Density-matrix bounds for HPOH⁺ as the O–H1 bond stretches, (6e, 6o)

The model geometry is planar Cs, with these bond lengths in Å: P–O 1.57; O–H1 0.98; P–H2 1.44. Angles: H1–O–P 118°, H2–P–O 95°. Dihedral: H1–O–P–H2 180°. From there O–H1 is set to r = 0.8, 0.98, 1.2, 1.4, 1.7, 2 and 2.5 Å, the pieces moving rigidly. At each point H is the Coulomb Hamiltonian of 6 electrons in the 6 natural orbitals of a ¹A′ CASSCF/cc-pVDZ solution, with 9 inner orbitals (8 a′, 1 a″) kept full. This finite model is defined by its integrals in double precision, and its lower bounds say nothing about the continuum.

Orbitals at 0.98 Å (Cs labels; main atomic weights):
1 (a′): σ(O–H1); O 2p 67%, H1 1s 25%
2 (a′): σ(P–O); O 2p 69%, P 3p 24%
3 (a″): π(P–O); O 2p 83%, P 3p 16%
4 (a″): π*(P–O); P 3p 55%, O 2p 13%, non-valence 32%
5 (a′): σ*(P–O); P 3p 44%, O 2p 13%, non-valence 27%
6 (a′): σ*(O–H1); H1 1s 57%, O 2p 21%, non-valence 14%

E(r) is H's lowest singlet eigenvalue, in millihartree (mEh) from −416.450 hartree. The correlation energy will mean its depth below the restricted Hartree–Fock solution of H that is reached from Φ, the closed-shell determinant of these orbitals with most weight in that state. How do the lower bounds hold up along this path, and do MP2 or coupled cluster fall below them?

Energy bounds are rounded outwards (lower ones down, upper ones up), and MP2, CCSD and CCSD(T) energies towards E. The bounds' gaps, and the percentages that follow, come from the printed numbers.

⟨H⟩ is linear in the one- and two-electron density matrices (the moments), so its minimum under conditions that every state obeys is a lower bound, here certified in interval arithmetic. The minimizing moments are called the optimum. With annihilators a, occupations n = a†a and their total N, ⟨B†B⟩ ≥ 0 for any linear combination B of monomials aa (D), a†a† (Q) or a†a (G). For aaa (T1) or a†aa (T2), the three-electron terms cancel in ⟨B†B + BB†⟩ ≥ 0. The moments are spin-invariant, and obey the sum rules ⟨X(N − 6)⟩ = ⟨XS_z⟩ = 0 for X = 1 or a†a.

Full CI gives the trial state Ψ (¹A′), which is numerically exact, so the gaps below are the lower bounds' own slack.
r | natural occupations | weight of Φ | correlation energy | E ≤
0.8 Å | 1.99 1.98 1.97 0.03 0.02 0.01 | 0.96 | 94.6 | −57.032
0.98 Å | 1.98 1.97 1.96 0.04 0.03 0.02 | 0.96 | 103 | −103.600
1.2 Å | 1.97 1.96 1.96 0.04 0.04 0.03 | 0.95 | 114 | −79.601
1.4 Å | 1.97 1.95 1.95 0.05 0.04 0.03 | 0.94 | 124 | −40.915
1.7 Å | 1.97 1.95 1.90 0.10 0.05 0.03 | 0.91 | 139 | 12.365
2 Å | 1.97 1.95 1.79 0.21 0.05 0.03 | 0.86 | 157 | 49.871
2.5 Å | 1.97 1.95 1.43 0.57 0.05 0.03 | 0.69 | 195 | 76.819

Lower bounds, with each gap as a share of the correlation energy:
r | DQ | DQG | DQG+T1 | DQG+T1+T2
0.8 Å | −501 (469%) | −59.55 (2.7%) | −58.490 (1.5%) | −57.303 (0.29%)
0.98 Å | −595 (477%) | −107.09 (3.4%) | −105.348 (1.7%) | −103.951 (0.34%)
1.2 Å | −632 (485%) | −84.09 (3.9%) | −81.79 (1.9%) | −80.071 (0.41%)
1.4 Å | −636 (480%) | −46.33 (4.4%) | −43.54 (2.1%) | −41.495 (0.47%)
1.7 Å | −619 (454%) | 5.49 (4.9%) | 9.30 (2.2%) | 11.656 (0.51%)
2 Å | −583 (403%) | 42.09 (5.0%) | 46.79 (2.0%) | 49.131 (0.47%)
2.5 Å | −536 (314%) | 69.66 (3.7%) | 74.58 (1.1%) | 76.281 (0.28%)
mean seconds | 0.02 | 0.05 | 0.09 | 0.4

Next is the DQG optimum, uncertified. An eigenvalue is the least value of a condition's mean square over B with coefficients of norm 1 (– if above −10⁻⁵).
r | DQG gap | largest difference from Ψ's occupations | T1 eigenvalue | T2 eigenvalue | gap closed by T1
0.8 Å | 2.518 | 0.0024 | −0.0019 | −0.0024 | 42%
0.98 Å | 3.49 | 0.0030 | −0.0033 | −0.0042 | 50%
1.2 Å | 4.489 | 0.0037 | −0.0049 | −0.0063 | 51%
1.4 Å | 5.415 | 0.0052 | −0.0064 | −0.0082 | 52%
1.7 Å | 6.875 | 0.0088 | −0.0079 | −0.011 | 55%
2 Å | 7.781 | 0.0080 | −0.0088 | −0.014 | 60%
2.5 Å | 7.159 | 0.011 | −0.0080 | −0.015 | 69%

At 0.98 Å, Ψ has the leading weights |222000⟩ 0.959, |211110⟩ 0.0098, |220200⟩ 0.0098 (digits are occupations of that point's natural orbitals, in order). The DQG optimum violates T1, for example on orbitals 1 [σ(O–H1)], 3 [π(P–O)], 4 [π*(P–O)] and 6 [σ*(O–H1)]. Take B₁ = a₆↑a₄↑a₁↓ and B₂ = a₄↓a₄↑a₃↑ (braces are anticommutators).
rounded mean of | Ψ | DQG
{B₁†, B₁} = n₁↓n₄↑n₆↑ + (1−n₁↓)(1−n₄↑)(1−n₆↑) = 1 − n₁↓ − n₄↑ − n₆↑ + n₁↓n₄↑ + n₁↓n₆↑ + n₄↑n₆↑ | 0.0037 | 0.0038
{B₂†, B₂} = n₃↑n₄↑n₄↓ + (1−n₃↑)(1−n₄↑)(1−n₄↓) | 0.0004 | −0.0001
{B₁†, B₂} = [n₄↑ + (1−n₄↑)]a†₁↓a†₆↑a₄↓a₃↑ = a†₁↓a†₆↑a₄↓a₃↑ | 0.0004 | 0.0020
The last column's −0.0001 for B₂ is already impossible, and the cross term makes it worse. For B = B₁ − 2B₂, ⟨B†B + BB†⟩ = 0.0038 − 4×0.0001 − 4×0.0020 = −0.0046, against 0.0037 in Ψ. Alone, this 2×2 block gives E ≥ −107.04, closing 1.4% of the gap.

That optimum also violates T2, for example on orbitals 1 [σ(O–H1)], 3 [π(P–O)], 4 [π*(P–O)] and 6 [σ*(O–H1)]. Take B₁ = a†₁↓a₃↑a₁↑ and B₂ = a†₄↓a₆↑a₁↑.
rounded mean of | Ψ | DQG
{B₁†, B₁} = n₁↑(1−n₁↓)n₃↑ + (1−n₁↑)n₁↓(1−n₃↑) = n₁↓ − n₁↑n₁↓ + n₁↑n₃↑ − n₁↓n₃↑ | 0.0035 | 0.0033
{B₂†, B₂} = n₁↑(1−n₄↓)n₆↑ + (1−n₁↑)n₄↓(1−n₆↑) | 0.0005 | −0.0001
{B₁†, B₂} = [n₁↑ + (1−n₁↑)]a†₃↑a†₄↓a₆↑a₁↓ = a†₃↑a†₄↓a₆↑a₁↓ | 0.0004 | 0.0020
The last column's −0.0001 for B₂ is already impossible, and the cross term makes it worse. For B = B₁ − 2B₂, ⟨B†B + BB†⟩ = 0.0033 − 4×0.0001 − 4×0.0020 = −0.0051, against 0.0039 in Ψ. Alone, this 2×2 block gives E ≥ −107.05, closing 1.1% of the gap.

At 2 Å, where the DQG gap is largest in mEh, Ψ has the leading weights |222000⟩ 0.858, |220200⟩ 0.095, |202020⟩ 0.013. The DQG optimum violates T2, for example on orbitals 2 [π(P–O)], 3 [σ(O–H1)], 4 [σ*(O–H1)] and 5 [π*(P–O)]. Take B₁ = a†₃↓a₃↑a₂↑ and B₂ = a†₅↓a₄↑a₃↑.
rounded mean of | Ψ | DQG
{B₁†, B₁} = n₂↑n₃↑(1−n₃↓) + (1−n₂↑)(1−n₃↑)n₃↓ = n₃↓ + n₂↑n₃↑ − n₂↑n₃↓ − n₃↑n₃↓ | 0.003 | −0.001
{B₂†, B₂} = n₃↑n₄↑(1−n₅↓) + (1−n₃↑)(1−n₄↑)n₅↓ | 0.001 | −0.001
{B₁†, B₂} = −[n₃↑ + (1−n₃↑)]a†₂↑a†₅↓a₄↑a₃↓ = −a†₂↑a†₅↓a₄↑a₃↓ | 0.000 | 0.004
The last column's −0.001 for B₁ is already impossible, and the cross term makes it worse. For B = B₁ − B₂, ⟨B†B + BB†⟩ = −0.001 − 0.001 − 2×0.004 = −0.010, against 0.004 in Ψ. Alone, this 2×2 block gives E ≥ 42.39, closing 3.9% of the gap.

That optimum also violates T1, for example on orbitals 2 [π(P–O)], 3 [σ(O–H1)], 4 [σ*(O–H1)] and 5 [π*(P–O)]. Take B₁ = a₅↑a₂↓a₂↑ and B₂ = a₄↓a₃↑a₂↑.
rounded mean of | Ψ | DQG
{B₁†, B₁} = n₂↑n₂↓n₅↑ + (1−n₂↑)(1−n₂↓)(1−n₅↑) = 1 − n₂↑ − n₂↓ − n₅↑ + n₂↑n₂↓ + n₂↑n₅↑ + n₂↓n₅↑ | 0.0005 | 0.0002
{B₂†, B₂} = n₂↑n₃↑n₄↓ + (1−n₂↑)(1−n₃↑)(1−n₄↓) | 0.0028 | −0.0002
{B₁†, B₂} = [n₂↑ + (1−n₂↑)]a†₂↓a†₅↑a₄↓a₃↑ = a†₂↓a†₅↑a₄↓a₃↑ | −0.0003 | −0.0036
The last column's −0.0002 for B₂ is already impossible, and the cross term makes it worse. For B = B₁ + B₂, ⟨B†B + BB†⟩ = 0.0002 − 0.0002 − 2×0.0036 = −0.0072, against 0.0027 in Ψ. Alone, this 2×2 block gives E ≥ 42.32, closing 3.0% of the gap.

At 2.5 Å, Ψ has the leading weights |222000⟩ 0.688, |220200⟩ 0.269, |202020⟩ 0.010. The DQG optimum violates T2, for example on orbitals 2 [π(P–O)], 3 [σ(O–H1)], 4 [σ*(O–H1)] and 5 [π*(P–O)]. Take B₁ = a†₂↓a₅↑a₃↑ and B₂ = a†₃↓a₄↑a₃↑.
rounded mean of | Ψ | DQG
{B₁†, B₁} = (1−n₂↓)n₃↑n₅↑ + n₂↓(1−n₃↑)(1−n₅↑) = n₂↓ − n₂↓n₃↑ − n₂↓n₅↑ + n₃↑n₅↑ | 0.283 | 0.276
{B₂†, B₂} = n₃↑(1−n₃↓)n₄↑ + (1−n₃↑)n₃↓(1−n₄↑) | 0.003 | 0.001
{B₁†, B₂} = −[n₃↑ + (1−n₃↑)]a†₃↓a†₅↑a₄↑a₂↓ = −a†₃↓a†₅↑a₄↑a₂↓ | 0.022 | 0.037
In the last column the cross term's size exceeds the Cauchy–Schwarz limit √(0.276×0.001) = 0.017. For B = B₁ − 5B₂, ⟨B†B + BB†⟩ = 0.276 + 25×0.001 − 10×0.037 = −0.069, against 0.138 in Ψ. Alone, this 2×2 block, the better of two tried, gives E ≥ 70.13, closing 6.6% of the gap.

MP2, CCSD (iterated from the CISD amplitudes) and CCSD(T) are floating-point values for the same H, on the restricted Hartree–Fock solution that Φ relaxes to. A value below a lower bound is marked with the first rung that shows it. Unmarked values lie above E.
r | HOMO–LUMO gap (hartree) | MP2 | CCSD | CCSD(T)
0.8 Å | 1.05 | −53.4 | −56.42 | −56.56
0.98 Å | 1.02 | −98.8 | −102.85 | −103.00
1.2 Å | 0.97 | −74.6 | −78.58 | −78.78
1.4 Å | 0.92 | −35.8 | −39.58 | −39.85
1.7 Å | 0.71 | 18.8 | 14.4 | 13.85
2 Å | 0.49 | 64.1 | 53.1 | 51.13
2.5 Å | 0.29 | 122.6 | 82.1 | 56.7 < DQG
CCSD(T) is below this H's exact energy at 2.5 Å, by at least 76.281 − 56.7 = 19.581 mEh (10% of the correlation energy).

One point's lower bound and another's upper bound enclose E(2.5 Å) − E(0.98 Å), which the trial energies put at 180.419.
conditions | at least | at most | width over that
DQG | 69.66 − (−103.600) = 173.26 | 76.819 − (−107.09) = 183.909 | 5.9%
DQG+T1 | 74.58 − (−103.600) = 178.18 | 76.819 − (−105.348) = 182.167 | 2.2%
DQG+T1+T2 | 76.281 − (−103.600) = 179.881 | 76.819 − (−103.951) = 180.77 | 0.49%
DQG proves that 0.98 Å is the lowest of these points in this orbital space, whereas DQ cannot rule out 0.8 Å, 1.2 Å, 1.4 Å, 1.7 Å, 2 Å or 2.5 Å.